The Neumann gap of a polyomino of 22 squares

· · A B · C ·
· · D · · E ·
· F G H I J K
L M N O P · ·
Q · R S T · ·
· · U · V · ·

With ∂ψ/∂n = 0 on the boundary of these 22 unit squares, the continuum −∇² has λ₁ = 0. Bound λ₂. Where does the comparison with a graph lose?

Bounds are rounded outwards (lower ones down, upper ones up). Widths come from the printed bounds.

Let m be the mean of ψ on a square. Over adjacent pairs, Σ(m − m′)² ≤ ∫|∇ψ|², and the variance within the squares is at most ∫|∇ψ|²/π². Adding the variances between and within them gives 1/λ₂ ≤ 1/a + 1/π², where a is the gap of the squares' graph Laplacian.

Dropping MN, NO, OP, RS and ST leaves a tree. Join every pair of squares by its path. By Cauchy–Schwarz, 22/a is at most the largest total length of the paths through one link.

link | smaller side | sizes | each side's summed distances to it | total length
GH | ABDFGLMNQRU | 11, 11 | 22, 25 | 11×11 + 11×22 + 11×25 = 638
HI | CEIJKPTV | 8, 14 | 14, 36 | 8×14 + 14×14 + 8×36 = 596
FG | FLMQ | 4, 18 | 6, 48 | 4×18 + 18×6 + 4×48 = 372
IJ | CEJK | 4, 18 | 4, 56 | 4×18 + 18×4 + 4×56 = 368
FM | LMQ | 3, 19 | 3, 66 | 3×19 + 19×3 + 3×66 = 312
IP | PTV | 3, 19 | 3, 58 | 3×19 + 19×3 + 3×58 = 288
DG | ABD | 3, 19 | 3, 52 | 3×19 + 19×3 + 3×52 = 270
GN | NRU | 3, 19 | 3, 52 | 3×19 + 19×3 + 3×52 = 270
LM | LQ | 2, 20 | 1, 85 | 2×20 + 20×1 + 2×85 = 230
PT | TV | 2, 20 | 1, 77 | 2×20 + 20×1 + 2×77 = 214
EJ | CE | 2, 20 | 1, 75 | 2×20 + 20×1 + 2×75 = 210
AD | AB | 2, 20 | 1, 71 | 2×20 + 20×1 + 2×71 = 202
NR | RU | 2, 20 | 1, 71 | 2×20 + 20×1 + 2×71 = 202
HO | OS | 2, 20 | 1, 55 | 2×20 + 20×1 + 2×55 = 170
LQ | Q | 1, 21 | 0, 105 | 21 + 105 = 126
TV | V | 1, 21 | 0, 97 | 21 + 97 = 118
CE | C | 1, 21 | 0, 95 | 21 + 95 = 116
AB | B | 1, 21 | 0, 91 | 21 + 91 = 112
RU | U | 1, 21 | 0, 91 | 21 + 91 = 112
JK | K | 1, 21 | 0, 77 | 21 + 77 = 98
OS | S | 1, 21 | 0, 75 | 21 + 75 = 96

So a ≥ 1/29 and λ₂ ≥ 0.0343. The full Laplacian has the diagonal (2, 1, 1, 2, 2, 2, 4, 3, 3, 3, 1, 2, 3, 4, 4, 3, 1, 3, 3, 3, 1, 1). With 0.12 taken off it, the pivots are 1.88, 0.348, 0.880, 0.535, 0.744, 1.88, 1.48, 2.20, 2.43, 1.12, −0.010, 1.88, 1.90, 3.78, 5.53, 5.76, 0.079, 1.79, 1.95, 2.19, 0.114, 0.393. Only K's is negative, so a > 0.12 and λ₂ ≥ 0.118. From above, try a bilinear ψ with these corner values:

  ·   · −13 −13 −14  23  23   ·
  ·   · −11 −12 −14  21  21   ·
  ·  −8  −8  −5   4  14  18  19
−10  −9  −7  −3   3   9  17  19
−11 −10  −5  −2   1   3   ·   ·
−11 −11  −3  −2   1   1   ·   ·
  ·   ·  −3  −3   1   1   ·   ·

Summed from A to V, ∫|∇ψ|² = (16 + 16 + 24 + 172 + 190 + 10 + 88 + 348 + 454 + 286 + 16 + 12 + 84 + 88 + 132 + 208 + 4 + 34 + 54 + 16 + 4 + 0)/6 = 376, ∫ψ² = (5410 + 6328 + 17436 + 2998 + 12412 + 2308 + 1234 + 174 + 2248 + 7708 + 11998 + 3606 + 2202 + 694 + 66 + 676 + 4162 + 340 + 36 + 88 + 274 + 36)/36 = 13739/6 and ∫ψ = −1/2. Without its mean, ψ gives λ₂ ≤ 0.165. On triangles of diameter h, Crouzeix–Raviart elements with Liu's correction, and conforming linear ones, give these lower and upper bounds:

h | edges | lower | upper | width/upper | time
1 | 150 | 0.131 | 0.167 | 22% | 10 ms
1/2 | 564 | 0.141 | 0.156 | 9.6% | 30 ms
1/4 | 2184 | 0.1453 | 0.1509 | 3.7% | 60 ms
1/8 | 8592 | 0.1469 | 0.1492 | 1.5% | 0.5 s (also bounding λ₃ to λ₆)

Test each step on an accurate normalized trial state, of energy 0.1481 (uncertified). Its Σ(m − m′)² is 0.123, which is 83% of that energy. Its means carry 98.9% of the norm, and their Rayleigh quotient on the graph is 0.124, against a ≈ 0.121. The largest jumps in m are 0.16 at IJ, 0.15 at HI, 0.11 at GH and 0.092 at EJ.